Bose–Hubbard model on the hexagonal close-packed lattice at filling 1

Each site of the infinite hexagonal close-packed lattice holds any number of bosons, n = b†b. A site has 6 in-plane bonds and 6 interlayer bonds.
H = −Σ_in-plane K_ij − ½ Σ_interlayer K_ij + Σ u_i, with K_ij = b_i†b_j + h.c. and u = 10n(n − 1).
Bound e, the lowest energy per site at mean density ⟨n⟩ = 1.

Bounds and percentage ranges are rounded outwards (lower ends down, upper ends up). Gaps and other percentages come from the printed numbers.

Anderson's bound writes H as a sum of overlapping cluster Hamiltonians h, each at least its lowest level. Single bonds need no chemical potential here. Each h conserves N = Σ n, so small N can be diagonalized (levels at or near the minimum are rounded down, to certified floors). For the tail of large N, h is bounded by a sum of one-site floors, since ±K_ij ≤ n_i + n_j.
An in-plane bond has h = −K₁₂ + (1/9)(u₁ + u₂). On |1, 1⟩, |2, 0⟩ (symmetrized) it is [0, −2; −2, 20/9]. For N = 0…2 the lowest levels are 0, −1, −1.1769. For whole n the floor is (10/9)n² − (19/9)n ≥ n − 2 on each end, so h ≥ N − 4, which is at least −1 from N = 3 on.
An interlayer bond has 1/2 times the h of an in-plane bond.
So e ≥ 3 × (−1.1769) + 3 × (−0.5885) ≥ −5.297.

For the star of bonds around a site, let h be 0.35u − 0.99n at the centre, plus the mean of 0.39u − 1.03n − 3K over its 6 in-plane neighbours, plus the mean of 0.26u − 0.75n − 1.5K over its 6 interlayer neighbours. For N = 0…14 the lowest levels are 0, −2.007, −2.981, −3.736, −4.35, −4.858, −5.279, −5.626, −5.905, −6.12, −6.268, −6.3468, −6.346, −6.254, −6.058, and none is below −5.757 from there to N = 22. For whole n the floor is 3.5n² − 8.99n ≥ 0.62n − 6.11 on the centre, 0.65n² − (793/600)n ≥ 0.62n − 31/24 on each of 6 tips and (13/30)n² − (97/120)n ≥ 0.62n − 337/300 on each of 6 tips, so h ≥ 0.62N − 20.6, which is at least −6.34 from N = 23 on. The stars add up to H with u replaced by u − 2.77n, so e ≥ 2.77 − 6.3468 ≥ −3.577.

Trial states bound e from above. The best Gutzwiller product of one-site states that was found has probabilities P(0), P(1), … ≈ 0.184, 0.641, 0.166, 0.009, <0.001, … with |⟨b⟩| = 0.87. From its unrounded amplitudes, on-site energy 3.879 and hopping −6.877 give e ≤ −2.998. Products of clusters of 2 sites, holding 1/6 of the in-plane bonds, give −3.009. Those of 3 sites, holding 1/3 of the in-plane bonds, give −3.021. Those of 4 sites, holding 5/12 of the in-plane bonds, give −3.027.

In the table, a cluster's bonds first have equal weights within a class, each with its share of its ends. Then each u, n and bond gets its own weight. The chemical potential is optimized for every entry. Sectors up to the listed N are certified one by one, on symmetric states, which hold the lowest level by Perron–Frobenius. A 4-clique is four mutually bonded sites. An asterisk means that the tail's floor is reached, so a higher N could do better. Gaps from the reweighted bounds to −3.027 are relative to T = 6.88, the size of the hopping energy in the cluster product.
clusters | sites | N ≤ | states in the largest sector | e ≥ (equal) | e ≥ (reweighted) | gap | seconds
bonds | 2, 2 | 24 | 13 | −5.296 | −5.296 | 33% | 0.2
triangles | 3, 3, 3 | 6 | 16 | −4.455 | −4.452 | 21% | 0.1
4-cliques | 4 | 8 | 41 | −4.066 | −4.057 | 15% | 0.08
stars | 13 | 22 | 103823 | −4.228* | −3.571* | 7.9% | 56

For the stars, leaving the weights of n or of u unoptimized gives −3.587 or −3.853. With all weights free, also making equivalent sites agree on every P(n) up to n = 4 gives −3.517. Thus −3.517 ≤ e ≤ −3.027, and the Gutzwiller bound is too high by 0.42% to 7.6% of T.

With the hopping scaled by s, using reweighted 4-cliques:
s | e ≥ | Gutzwiller e ≤ | its largest |⟨b⟩|
1/4 | −0.212 | 0.000 | 0
1/2 | −0.995 | −0.212 | 0.59
3/4 | −2.351 | −1.395 | 0.80
5/4 | −5.945 | −4.794 | 0.91
3/2 | −7.932 | −6.700 | 0.93
2 | −12.072 | −10.704 | 0.95
As e is concave in s, the true hopping energy at s = 1 is at least (−12.072 + 3.027)/1 = −9.045 and at most (−3.027 + 0.995)/0.5 = −4.064.